From D towards DQG, one inequality at a time: triplet chlorocarbene (HCCl), (6e, 6o)

The model geometry, chosen for the triplet, is Cs, with these bond lengths in Å: C–Cl 1.66; C–H 1.09. Angle: H–C–Cl 127°. H is the Coulomb Hamiltonian of 6 electrons in the 6 natural orbitals of a ³A″ CASSCF/cc-pVDZ solution, with 9 inner orbitals (7 a′, 2 a″) kept full. This finite model is defined by its integrals in double precision, and its lower bounds say nothing about the continuum.

Orbitals (Cs labels; main atomic weights):
1 (a′): σ(C–Cl, C–H); C 2s 46%, H 1s 31%
2 (a′): σ(C–Cl); Cl 3p 46%, C 2p 40%
3 (a″): C 2pπ
4 (a′): on C; C 2p 69%, C 2s 22%
5 (a′): σ*(C–Cl, C–H); C 2s 27%, Cl 3p 25%, C 2p 23%
6 (a′): σ*(C–Cl, C–H); C 2p 43%, H 1s 36%

The determinant Φ with occupations |221100⟩ and unpaired spins up lies at −497.8444 hartree. E is H's lowest triplet eigenvalue, in millihartree (mEh) from there, and −E will be called the correlation energy. Starting from the D lower bound, how much does each short violated inequality of type Q or G buy?

Energy bounds are rounded outwards (lower ones down, upper ones up). The gaps and percentages that follow come from the printed numbers.

⟨H⟩ is linear in the one- and two-electron density matrices (the moments), so its minimum under conditions that every state obeys is a lower bound, here certified in interval arithmetic. The minimizing moments are called the optimum. With annihilators a, occupations n = a†a and their total N, ⟨B†B⟩ ≥ 0 for any linear combination B of monomials aa (D), a†a† (Q) or a†a (G). With S_z = S = 1, the sum rules are ⟨X(N↑ − 4)⟩ = ⟨X(N↓ − 2)⟩ = ⟨XS₊⟩ = 0 for X = 1 or a†a.

Full CI (99 ³A″ functions) gives a state Ψ with the leading weights |221100⟩ 0.975, |111111⟩ 0.0040, |121110⟩ 0.0035, |201120⟩ 0.0030, |021120⟩ 0.0025, |201102⟩ 0.0025 and occupations 1.980, 1.977, 1.000, 1.000, 0.025, 0.018. Ψ proves E ≤ −37.19 and is numerically exact, so a lower bound's gap to that is its own slack. D gives E ≥ −2164.6, a gap of 5720% of the correlation energy, and DQG gives E ≥ −39.42 (6.0%, in 0.8 s). Each step below finds a few monomials that expose a violation in the last optimum, imposes the condition on all their combinations (a small block of its matrix), and minimizes again. Progress is given as a share of the way from D to DQG. Moments are uncertified, and those of the D optimum include the occupations 2.910, 2.928, 0.007, 0.033, 0.064, 0.058.

Step 1. The optimum violates G on orbitals 1 [σ(C–Cl, C–H)] and 2 [σ(C–Cl)]. For B = a†₂↑a₁↑, B†B = n₁↑(1−n₂↑) = n₁↑ − n₁↑n₂↑ has the mean 0.011 in Ψ, but −3.842 in that optimum. Then E ≥ −1466.5, up by 698.1, and 33% of the way.

Step 2. The optimum violates G on orbitals 1 [σ(C–Cl, C–H)] and 4 [on C]. For B = a†₁↑a₄↑, B†B = (1−n₁↑)n₄↑ = n₄↑ − n₁↑n₄↑ has the mean 0.008 in Ψ, but −2.068 in that optimum. Then E ≥ −1284.1, up by 182.4, and 41% of the way.

Step 3. The optimum violates G on orbitals 1 [σ(C–Cl, C–H)] and 3 [C 2pπ]. For B = a†₁↑a₃↑, B†B = (1−n₁↑)n₃↑ = n₃↑ − n₁↑n₃↑ has the mean 0.008 in Ψ, but −1.317 in that optimum. Then E ≥ −1236.4, up by 47.7, and 44% of the way.

Step 4. The optimum violates G on orbitals 1 [σ(C–Cl, C–H)], 2 [σ(C–Cl)] and 4 [on C]. Take B₁ = a†₁↑a₂↑ and B₂ = a†₄↑a₂↑.
rounded mean of | Ψ | after step 3
B₁†B₁ = (1−n₁↑)n₂↑ = n₂↑ − n₁↑n₂↑ | 0.008 | −0.260
B₂†B₂ = n₂↑(1−n₄↑) = n₂↑ − n₂↑n₄↑ | 0.002 | −0.299
B₁†B₂ = −n₂↑a†₄↑a₁↑ | −0.003 | −1.366
The last column's −0.299 for B₂ is already impossible, and the cross term makes it worse. For B = B₁ + B₂, ⟨B†B⟩ = −0.260 − 0.299 − 2×1.366 = −3.291, against 0.004 in Ψ. Then E ≥ −1162.9, up by 73.5, and 47% of the way.

Step 5. The optimum violates G on orbitals 1 [σ(C–Cl, C–H)] and 5 [σ*(C–Cl, C–H)]. For B = a†₁↑a₅↑, B†B = (1−n₁↑)n₅↑ = n₅↑ − n₁↑n₅↑ has the mean 0.005 in Ψ, but −1.090 in that optimum. Then E ≥ −1012.9, up by 150.0, and 54% of the way.

Step 6. The optimum violates G on orbitals 1 [σ(C–Cl, C–H)] and 2 [σ(C–Cl)]. Take B₁ = a†₁↓a₂↓ and B₂ = a†₂↑a₁↑.
rounded mean of | Ψ | after step 5
B₁†B₁ = (1−n₁↓)n₂↓ = n₂↓ − n₁↓n₂↓ | 0.012 | 0.009
B₂†B₂ = n₁↑(1−n₂↑) = n₁↑ − n₁↑n₂↑ | 0.011 | 0.000
B₁†B₂ = a†₂↓a₁↓a†₂↑a₁↑ = a†₂↑a†₂↓a₁↓a₁↑ | 0.003 | −1.183
In the last column B₂ has a mean square of about zero, which by Cauchy–Schwarz leaves no room for such a cross term. For B = B₁ + B₂, ⟨B†B⟩ = 0.009 + 0.000 − 2×1.183 = −2.357, against 0.029 in Ψ. Then E ≥ −778.8, up by 234.1, and 65% of the way.

Step 7. The optimum violates Q on orbitals 1 [σ(C–Cl, C–H)] and 2 [σ(C–Cl)]. Take B₁ = a†₁↓a†₂↑ and B₂ = a†₂↑a†₂↓.
rounded mean of | Ψ | after step 6
B₁†B₁ = (1−n₁↓)(1−n₂↑) = 1 − n₁↓ − n₂↑ + n₁↓n₂↑ | 0.003 | 0.284
B₂†B₂ = (1−n₂↑)(1−n₂↓) = 1 − n₂↑ − n₂↓ + n₂↑n₂↓ | 0.007 | −0.143
B₁†B₂ = (1 − n₂↑)a†₂↓a₁↓ | 0.001 | −0.775
The last column's −0.143 for B₂ is already impossible, and the cross term makes it worse. For B = B₁ + B₂, ⟨B†B⟩ = 0.284 − 0.143 − 2×0.775 = −1.409, against 0.012 in Ψ. Then E ≥ −717.4, up by 61.4, and 68% of the way.

Step 8. The optimum violates Q on orbitals 1 [σ(C–Cl, C–H)], 2 [σ(C–Cl)] and 3 [C 2pπ]. Take B₁ = a†₂↑a†₃↑ and B₂ = a†₁↑a†₃↑.
rounded mean of | Ψ | after step 7
B₁†B₁ = (1−n₂↑)(1−n₃↑) = 1 − n₂↑ − n₃↑ + n₂↑n₃↑ | 0.000 | −0.023
B₂†B₂ = (1−n₁↑)(1−n₃↑) = 1 − n₁↑ − n₃↑ + n₁↑n₃↑ | 0.000 | −0.112
B₁†B₂ = −(1 − n₃↑)a†₁↑a₂↑ | 0.000 | −0.588
The last column's −0.112 for B₂ is already impossible, and the cross term makes it worse. For B = B₁ + B₂, ⟨B†B⟩ = −0.023 − 0.112 − 2×0.588 = −1.311, against 0.000 in Ψ. Then E ≥ −696.0, up by 21.4, and 69% of the way.

Step 9. The optimum violates G on orbitals 1 [σ(C–Cl, C–H)], 2 [σ(C–Cl)] and 4 [on C]. Take B₁ = a†₂↓a₁↓ and B₂ = a†₄↑a₂↑.
rounded mean of | Ψ | after step 8
B₁†B₁ = n₁↓(1−n₂↓) = n₁↓ − n₁↓n₂↓ | 0.012 | 0.259
B₂†B₂ = n₂↑(1−n₄↑) = n₂↑ − n₂↑n₄↑ | 0.002 | 0.019
B₁†B₂ = a†₁↓a₂↓a†₄↑a₂↑ = −a†₁↓a†₄↑a₂↓a₂↑ | −0.001 | 0.719
In the last column the cross term's size exceeds the Cauchy–Schwarz limit √(0.259×0.019) = 0.070. For B = B₁ − B₂, ⟨B†B⟩ = 0.259 + 0.019 − 2×0.719 = −1.160, against 0.016 in Ψ. Then E ≥ −683.4, up by 12.6, and 70% of the way.

Step 10. The optimum violates Q on orbitals 1 [σ(C–Cl, C–H)], 2 [σ(C–Cl)], 4 [on C] and 6 [σ*(C–Cl, C–H)]. Take B₁ = a†₁↑a†₄↑ and B₂ = a†₂↑a†₆↑.
rounded mean of | Ψ | after step 9
B₁†B₁ = (1−n₁↑)(1−n₄↑) = 1 − n₁↑ − n₄↑ + n₁↑n₄↑ | 0.000 | 0.000
B₂†B₂ = (1−n₂↑)(1−n₆↑) = 1 − n₂↑ − n₆↑ + n₂↑n₆↑ | 0.005 | −0.115
B₁†B₂ = a₄↑a₁↑a†₂↑a†₆↑ = a†₂↑a†₆↑a₄↑a₁↑ | 0.000 | −0.432
The last column's −0.115 for B₂ is already impossible, and the cross term makes it worse. For B = B₁ + B₂, ⟨B†B⟩ = 0.000 − 0.115 − 2×0.432 = −0.979, against 0.005 in Ψ. Then E ≥ −660.3, up by 23.1, and 71% of the way.

Some later steps, taken in the same way:
step | type | the block's lowest eigenvalue | E ≥ | of the way | gap over −E
15 | G | −0.59 | −531.6 | 77% | 1329%
20 | G | −0.43 | −457.9 | 80% | 1131%
30 | Q | −0.35 | −358.7 | 85% | 865%
40 | G | −0.18 | −299.4 | 88% | 705%

At step 10, withdrawing the block of step 1, 2, 3, 4, 5, 6, 7, 8, 9 or 10 would cost under 0.1, 92.6, 39.3, 39.9, 62.0, 157.5, 75.1, 13.2, 9.1 or 23.1 mEh. After step 40, the whole matrices still have an eigenvalue of −0.49 in Q and −0.93 in G.